A one-dimensional cluster A₃B₂ with contact forces

The real line holds three bosons A of mass 2 and two bosons B of mass 9. H = Σpᵢ²/2mᵢ + Σgᵢⱼδ(xᵢ − xⱼ) over ten pairs (ħ = 1), where g(AA) = 1, g(AB) = −4 and g(BB) = −1. Is A₃B₂ stable, and where is the bottom E of its spectrum?

Decimal bounds, including those on the margin of stability, are rounded outwards (lower ones down, upper ones up). Percentages come from the printed bounds.

A pair of reduced mass μ has the cusp exp(−κ|x|), with κ = −μg: κ(AA) = −1 × 1 = −1, κ(AB) = 4 × 18/11 = 72/11 and κ(BB) = 1 × 9/2 = 9/2. So AB is bound at −½ × 72/11 × 4 = −144/11 and B₂ is bound at −½ × 9/2 × 1 = −9/4.

Hall–Post: the internal kinetic energy is the sum of the pairs' relative ones with weights (mᵢ + mⱼ)/24, and each weight divides that pair's energy. Dropping the AA repulsion leaves E ≥ −6 × (144/11)/(11/24) − (9/4)/(3/4) = −21099/121 ≥ −174.3720.

Barta: E is at least the least Hψ/ψ of any positive ψ. The product ψ of the ten cusps cancels every δ, and decays in each gap at the rate a = Σκ of the pairs spanning it. With vᵢ = −∂ᵢ ln ψ/mᵢ, the six orderings up to reflection have
ordering | a | v | Hψ/ψ = −Σ½mv² | probability
AAABB | 122/11, 266/11, 432/11, 531/22 | −61/11, −72/11, −83/11, 37/22, 59/22 | −3721/121 − 5184/121 − 6889/121 − 12321/968 − 31329/968 = −85001/484 | 0.0899
AABAB | 122/11, 266/11, 487/22, 531/22 | −61/11, −72/11, 5/22, −1, 59/22 | −3721/121 − 5184/121 − 225/968 − 1 − 31329/968 = −51881/484 | 0.1594
AABBA | 122/11, 266/11, 487/22, 122/11 | −61/11, −72/11, 5/22, 27/22, 61/11 | −3721/121 − 5184/121 − 225/968 − 6561/968 − 3721/121 = −53897/484 | 0.3470
ABAAB | 122/11, 487/22, 487/22, 531/22 | −61/11, −27/22, 0, −1, 59/22 | −3721/121 − 6561/968 − 1 − 31329/968 = −34313/484 | 0.1742
ABABA | 122/11, 487/22, 487/22, 122/11 | −61/11, −27/22, 0, 27/22, 61/11 | −3721/121 − 6561/968 − 6561/968 − 3721/121 = −36329/484 | 0.1895
BAAAB | 531/22, 487/22, 487/22, 531/22 | −59/22, 1, 0, −1, 59/22 | −31329/968 − 1 − 1 − 31329/968 = −32297/484 | 0.0400
The least value, in AAABB, proves E ≥ −85001/484 ≥ −175.6220. The probabilities go as 1/Πa, halved for ABABA and BAAAB with no separate mirror image, and averaging with their unrounded values gives E ≤ −100.7562.

The v need not be a gradient. Squaring ∂ᵢ + mᵢvᵢ proves E ≥ −max Σ½mv² whenever the separation speeds of two neighbours, before and after their exchange, add up to at least −2g: −2 for AA, 8 for AB and 2 for BB. The optimum rounds to this, with v reversed and negated in mirror images.
ordering | v | Σ½mv²
AAABB | −4.02, −5.02, −6.02, 1.17, 2.17 | 104.9513
AABAB | −4.95, −5.95, −0.69, 0.12, 3.09 | 105.0283
AABBA | −5.09, −6.09, 0.06, 1.06, 6.09 | 105.1567
ABAAB | −5.75, −2.13, 0.61, −0.39, 3.37 | 105.1088
ABABA | −6.09, −1.85, 0, 1.85, 6.09 | 104.9787
BAAAB | −3.38, 1, 0, −1, 3.38 | 104.8196
In AABBA, for instance, AA has 2 × (−1) = −2, AB has 6.15 + 1.85 = 8 with ABABA, BB has 2 × 1 = 2 and BA has 5.03 + 2.97 = 8 with AABAB. Hence E ≥ −105.1567.

For an upper bound, let the rate in a gap depend freely on the two groups that it separates: a = 11.1 for A–A₂B₂, 26 for B–A₃B, 23 for A₂–AB₂, 25.1 for AB–A₂B and 35.5 for B₂–A₃.
ordering | probability | v | Σ½mv² | contacts Σga
AAABB | 0.1134 | −5.55, −5.95, −6.25, 19/18, 26/9 | 147.8 | 11.1 + 23 − 142 − 26 = −133.9
AABAB | 0.1604 | −5.55, −5.95, −7/30, −0.45, 26/9 | 104.2 | 11.1 − 92 − 100.4 − 104 = −285.3
AABBA | 0.3757 | −5.55, −5.95, −7/30, 14/9, 5.55 | 108.1 | 11.1 − 92 − 25.1 − 44.4 = −150.4
ABAAB | 0.1470 | −5.55, −14/9, 0, −0.45, 26/9 | 79.45 | −44.4 − 100.4 + 25.1 − 104 = −223.7
ABABA | 0.1721 | −5.55, −14/9, 0, 14/9, 5.55 | 83.38 | −44.4 − 100.4 − 100.4 − 44.4 = −289.6
BAAAB | 0.0314 | −26/9, 0.45, 0, −0.45, 26/9 | 75.52 | −104 + 25.1 + 25.1 − 104 = −157.8
The unrounded entries give E ≤ −102.6236, and sums of 3, 8 and 24 such functions, with identical particles told apart and then symmetrized, give −102.9288, −103.4597 and −103.5641 (6.7 s).

Against E ≤ −103.5641, relative gaps are 68% for Hall–Post, 70% for Barta and 1.4% for the unrounded v, whose bound is −105.0630 (20 ms). Dropping the AA repulsion lowers that to −120.992. Uncertified, the optimum's multipliers (and the trial state) give probability 0.384 (0.371) to AABBA, 0.168 (0.171) to AABAB and 0.149 (0.166) to ABABA, the trial state's three likeliest orderings, while ⟨δ⟩ is 4.83 (4.96) for AA, 8.88 (8.75) for AB and 11.42 (12.06) for BB.

The same bound on the fragments gives thresholds of at least −73.8860 for A + A₂B₂, at least −39.2490 for A₂ + AB₂, at least −36.5694 for AB + A₂B, at least −31.5185 for B + A₃B and −9/4 for B₂ + A₃. So A₃B₂ is stable, by at least 29.6781, or about 29% of |E|.